Boundary terms in a cluster bound for the extended Hubbard model on a chain with triangles and four sites per cell at n = 1/2

Spin-½ electrons move on an infinite one-dimensional lattice with sites A, B, C and D in each cell. Each cell's bonds, with the far end's cell offset in brackets, are of three types:
  α: A–B, A–B(1)
  β: B–C, B–D
  γ: C–D
Coordination numbers are 2 for A, C and D, and 4 for B.

  H = Σ_bonds [−t T_ij + V n_i n_j] + Σ_sites U d_i,

with T_ij = Σ_σ (c†_iσ c_jσ + h.c.), n_i = n_i↑ + n_i↓ and d_i = n_i↑ n_i↓. Here t = 1, V = −0.5 and U = 4. There are n = 1/2 electrons per site, or 2 per cell, and e is the ground-state energy per site.

Take the cluster A0 B0 C0 D0 B1, with sites numbered 1 to 5 in that order. Sites are named by position, so B1 is site B of cell 1. Which equalities between the means of equivalent operators raise its lower bound on e most, starting from equal weights?

Bounds are rounded outwards (lower ones down, upper ones up). Gaps and percentages come from the printed numbers.

Averaging a ground state over the lattice's symmetries keeps its energy and gives equivalent terms equal means. The equivalent sites are C ~ D. So if a cluster operator h has the same total coefficient, for each type of term, as one cell of H − μ Σ n_i, then 4e − 2μ = ⟨h⟩, which is at least the lowest level λ of h over all sectors of particle number and Sᶻ. Each bound has its own best μ, and a cluster's means refer to a mixture of the lowest states of h with the right density. The cluster has the bonds α 12 15, β 23 24, γ 34. Equal weights give
  h = −(T_12 + T_15 + T_23 + T_24 + T_34) + 4(d_1 + d_3 + d_4) + 2(d_2 + d_5) − 0.5(n_1 n_2 + n_1 n_5 + n_2 n_3 + n_2 n_4 + n_3 n_4) − μ[(n_1 + n_3 + n_4) + 0.5(n_2 + n_5)],
and e ≥ −1.2040 at μ ≈ −1.41. The largest sector has 100 states. Some of the means that should agree are (uncertified)
  d_2 0.128, d_5 0.005;
  T_12 0.825, T_15 0.746;
  n_1 n_2 0.302, n_1 n_5 0.088;
  n_2 0.866, n_5 0.442.

Upper bounds come from trial states. Uncorrelated sites, filled at random so as to minimize just the on-site terms, have energy −0.15625. A Hartree–Fock state with no appreciable local spins and about equal densities on equivalent sites gives e ≤ −0.9999. Matrix-product states of bond dimension 16 and 40 give e ≤ −1.1013 and −1.1016. A gap is the distance from a lower bound to −1.1016, relative to the energy −0.15625 + 1.1016 ≈ 0.9454 gained over the uncorrelated sites.

If operators F and G are equivalent in the lattice, a multiple of F − G may be added to h, and the best one forces ⟨F⟩ = ⟨G⟩. Below, operators are averaged over the permutations generated by (3 4). We write S_i for the spin at i, X_ij = Σ_σ (c†_iσ c_jσ + h.c.) n_i,−σ, Y_ij = Σ_σ (c†_iσ c_jσ + h.c.)(n_i,−σ − n_j,−σ)², S_ij = ½ c†_i σ c_j + h.c. (σ being the Pauli matrices) and R_kij = c†_k↑ c†_k↓ (c_i↓ c_j↑ + c_j↓ c_i↑) + h.c. For the five types of operator whose means disagree most, among simple ones on up to three orbitals, imposing just the most violated relation gives
  n_2 − n_5, with mean 0.424: e ≥ −1.1704;
  Y_12 − Y_15, with mean 0.294: e ≥ −1.1852;
  X_21 − X_51, with mean 0.282: e ≥ −1.1775;
  n_2 T_15 − n_5 T_12, with mean 0.267: e ≥ −1.1927;
  n_1 n_2 − n_1 n_5, with mean 0.214: e ≥ −1.1807.
Each step below makes such trials and keeps the best, reoptimizing all coefficients. An arrow is a translation, and ~ another symmetry.
step | F | G | their sites | ⟨F⟩, ⟨G⟩ before | both after | lower bound | its rise as a share of the starting gap
1 | n_2 | n_5 | B0 → B1 | 0.866, 0.442 | 0.724 | −1.1704 | 33%
2 | d_2 | d_5 | B0 → B1 | 0.085, 0.023 | 0.061 | −1.1580 | 12%
3 | T_15 | T_12 | A0 B1 ~ A0 B0 | 0.955, 0.819 | 0.879 | −1.1550 | 2.9%
4 | X_52 | X_25 | B1 B0 ~ B0 B1 | 0.223, 0.159 | 0.175 | −1.1531 | 1.9%
5 | n_5 T_12 | n_2 T_15 | B1 A0 B0 ~ B0 A0 B1 | 0.542, 0.535 | 0.538 | −1.1531 | 0%
6 | n_2 S_1·S_5 | n_5 S_1·S_2 | B0 A0 B1 ~ B1 A0 B0 | −0.040, −0.043 | −0.042 | −1.1530 | 0.1%
7 | R_512 | R_215 | B1 A0 B0 ~ B0 A0 B1 | 0.111, 0.107 | 0.109 | −1.1530 | 0%
8 | S_2·S_15 | S_5·S_12 | B0 A0 B1 ~ B1 A0 B0 | −0.124, −0.128 | −0.125 | −1.1529 | 0.1%

At step 2 the largest mismatch, 0.117 between X_21 and X_51, would have gained 0.0052, against 0.0124 for the one kept. Steps 4, 5, 6, 7 and 8 bring in operators that h did not contain. Rounded to three decimals, the final certificate, at μ = −1.507, adds to h
  0.481(n_2 − n_5) + 1.613(d_2 − d_5) + 0.219(T_15 − T_12) + 0.103(X_52 − X_25) + 0.068(n_5 T_12 − n_2 T_15) + 0.165(n_2 S_1·S_5 − n_5 S_1·S_2) + 0.077(R_512 − R_215) + 0.063(S_2·S_15 − S_5·S_12).
With 0, 1, 2, … electrons the lowest levels are about 0.00, −0.93, −1.598, −1.598, −1.597, −0.33, 1.50, 4.81, 8.86, 13.55, 18.06. The proved minimum gives e ≥ [−1.5978 − 1.507 × 2]/4 ≥ −1.1530. A separate certificate, not shown, has less rounded coefficients, and its own minimum over all particle numbers gives −1.1529.

Optimizing the weights of H's terms imposes 4 relations and gives −1.1550. Whole families, with P_ij = c†_i↑ c†_i↓ c_j↓ c_j↑ + h.c., add to that:
family | more relations | lower bound | share of that gap closed
+ X_ij | 3 | −1.1530 | 3.7%
+ n_k T_ij | 1 | −1.1538 | 2.2%
+ R_kij | 1 | −1.1538 | 2.2%
+ n_i d_j | 3 | −1.1539 | 2.1%
+ n_k S_i·S_j | 1 | −1.1541 | 1.7%
+ d_k T_ij | 1 | −1.1543 | 1.3%
+ S_k·S_ij | 1 | −1.1547 | 0.6%
+ S_i·S_j | 1 | −1.1548 | 0.4%
+ P_ij | 1 | −1.1549 | 0.2%
+ the families on up to two orbitals together | 10 | −1.1529 | 3.9%
+ the families on up to three orbitals together | 16 | −1.1529 | 3.9%
The first eight families' largest mismatches at the optimized weights are X_52 0.222 against X_25 0.160; n_5 T_12 0.550 against n_2 T_15 0.526; R_512 0.138 against R_215 0.100; n_5 d_2 0.032 against n_2 d_5 0.025; n_2 S_1·S_5 −0.033 against n_5 S_1·S_2 −0.047; d_2 T_15 0.033 against d_5 T_12 0.023; S_2·S_15 −0.120 against S_5·S_12 −0.129; S_1·S_5 −0.089 against S_1·S_2 −0.095.
The families Y_ij, d_i d_j and d_k S_i·S_j, with three relations in all, gain next to nothing alone and have no row. The last row took <0.1 s from a warm start, and the eight chosen relations reach 100% of its gain over their starting point.

The gap 0.0513 of the best bound splits among the terms of H by the difference of their uncertified means:
term | coefficient per site | mean in the bound | in the best trial state | part of the gap
d_i on A | 1 | 0.016 | 0.009 | −0.007
d_i on B | 1 | 0.062 | 0.064 | 0.002
d_i on C and D | 2 | 0.016 | 0.019 | 0.006
T_ij on α bonds | −0.5 | 0.878 | 0.691 | 0.094
n_i n_j on α bonds | −0.25 | 0.221 | 0.197 | 0.006
T_ij on β bonds | −0.5 | 0.995 | 1.042 | −0.024
n_i n_j on β bonds | −0.25 | 0.202 | 0.229 | −0.007
T_ij on γ bonds | −0.25 | 0.831 | 0.899 | −0.017
n_i n_j on γ bonds | −0.125 | 0.102 | 0.121 | −0.002

Result: −1.1529 ≤ e ≤ −1.1016, a gap of 5.4%. The lower bound comes from the separate certificate for step 8. The best mean-field energy found, −0.9999, is too high by 0.1017 to 0.1530.